Rotational levels of ¹¹⁵In¹¹B up to J = 80

For the ³Σ⁻ state of ¹¹⁵In¹¹B, with electron spin ignored, let ρ = r/(2.214 Å) > 0 be the scaled bond length and z = 1 − 1/ρ. At rotational quantum number J, in cm⁻¹,

H_J = 0.3423(−d²/dρ² + J(J + 1)/ρ²) + V, V = 163500z² − 183000z³ − 180000z⁴ − 380000z⁵ + 3000000z⁶.

The constant B = 0.3423 belongs to the reduced mass 10.047 u. V was fitted to CCSD(T)/def2-TZVPP energies from 1.94 to 2.78 Å (rms error 3 cm⁻¹ about its unrounded minimum) and made to keep a single well outside that range; the rounded numbers define H_J.

Bound the lowest eigenvalue E(J) for J ≤ 80, and the rotational constant B₀ = 0.3423⟨1/ρ²⟩ of the J = 0 state. All claims are about this model, not about experiment.

Bounds, including the coefficients of linear ones, the range of B₀'s percentage change and any figure marked "at least", are rounded outwards (lower ones down, upper ones up). Gaps and percentages come from the printed numbers.

By Sturm's theorem V ≥ 105640(z − 0.00034)² − 0.04 for all z < 1. The right side is Kratzer's potential, 105640/ρ² − 211208.2/ρ + 105568.1. Its 1/ρ² term joins the centrifugal one, leaving a Coulomb problem at any J. With g = 105640/0.3423 = 308618.171 and n = ½ + √(g + (J + ½)²),

E(J) ≥ 105640·0.99966²·(1 − g/n²) − 0.04.

At J = 0, n = 556.034356 and E ≥ 189.8; at J = 80, n = 561.836282 and E ≥ 2355.0. The curve 104900z², also under V and with its own g = 306456.325, gives a lower bound β on the next level when n is raised by 1.

Trial functions ρ^p exp(−bρ) have rational moments. For J = 0 take p = 688.85 and b = 687, so that (1377.7 − k)⟨zᵏ⁺¹⟩ = (3.7 − 2k)⟨zᵏ⟩ + k⟨zᵏ⁻¹⟩ and ⟨z⟩ = 0.00269, ⟨z²⟩ = 0.000729691, ⟨z³⟩ = 3.75×10⁻⁶, ⟨z⁴⟩ = 1.59×10⁻⁶, ⟨z⁵⟩ = 5.94×10⁻⁹ and ⟨z⁶⟩ = 5.75×10⁻⁹. The kinetic energy is 0.3423·687²/1376.7 = 117.349 and ⟨V⟩ = 119.304 − 0.685 − 0.286 − 0.002 + 0.017. The sum ε, rounded up below, is an upper bound, and with the variance σ² Temple's lower bound is ε − σ²/(β − ε).

J | Kratzer's bound | p | b | ε | σ² | β | Temple's bound
0 | 189.8 | 688.85 | 687 | 235.70 | 79.3 | 566.2 | 235.45
20 | 332.9 | 688.45 | 686 | 378.68 | 79.2 | 708.6 | 378.43
40 | 746.3 | 686.2 | 682 | 792.54 | 80.2 | 1120.1 | 792.28
60 | 1423.7 | 682.1 | 675 | 1473.07 | 82.1 | 1794.3 | 1472.80
80 | 2355.0 | 677.2 | 666 | 2413.25 | 83.9 | 2720.9 | 2412.96

At J = 80 the gap between the bounds, relative to the rotational energy 2178, is 2.7% with Kratzer's curve (200 ms) and 0.013% with Temple's (60 ms, given β). Mixing in the powers ρ^(p−2) to ρ^(p+2) gives [2413.17931, 2413.17952], or 9.6×10⁻⁶% (4 ms, given β, p and b), and with ρ^(p−4) to ρ^(p+4) the gap is 4.6×10⁻⁸% (5 ms). Those nine functions give 235.642072 ≤ E(0) ≤ 235.642073, 378.615178 ≤ E(20) ≤ 378.615179, 792.477038 ≤ E(40) ≤ 792.477039, 1473.003964 ≤ E(60) ≤ 1473.003966 and 2413.179491 ≤ E(80) ≤ 2413.179492.

H_J is linear in λ = J(J + 1), so E is a minimum of linear functions and concave in λ. It lies above the chord from λ = 0 to 6480, and below the line given by the J = 0 trial function, whose ⟨1/ρ²⟩ is 1374²/(1377.7·1376.7). For all 81 values of J at once,

235.642 + 0.336039λ ≤ E(J) ≤ 235.7 + 0.340712λ.

At J = 40 (λ = 1640) this reads 786.74596 ≤ E ≤ 794.46768. The chord loses 5.7 there, against 46 for Kratzer's curve.

B₀ is the slope at λ = 0, so it lies between the slopes of the chords on either side. The operator is just as well defined for the unphysical λ = ±¼. Thirteen functions give E ≥ 235.556894187 at λ = −¼, E ≤ 235.642072851 at 0 and E ≥ 235.727251424 at ¼, so 0.34071429 ≤ B₀ ≤ 0.34071466. Zero-point motion thus changes the rotational constant of ¹¹⁵In¹¹B by −0.4633% to −0.4631%. Dunham's first-order estimate, with ω = 2√(0.3423·163500) and a₁ = −183000/163500 − 2, is B + 3B²(1 + a₁)/ω = 0.3407256, too high by at least 1.0×10⁻⁵.

Concavity also makes the rigid rotor E(0) + B₀λ an upper bound. Its certified excess, beside the usual centrifugal estimate (0.3423²/163500)λ², is:

J | excess | estimate
20 | [0.12689, 0.12706] | 0.126414
40 | [1.93646, 1.93708] | 1.92745
60 | [9.6524, 9.6538] | 9.5997
80 | [30.2911, 30.2936] | 30.092

At J = 80 the estimate is too low by at least 0.19.

Gaps and ratios use the printed bounds unless stated. Intermediate decimals and uncertified values are each rounded from full precision.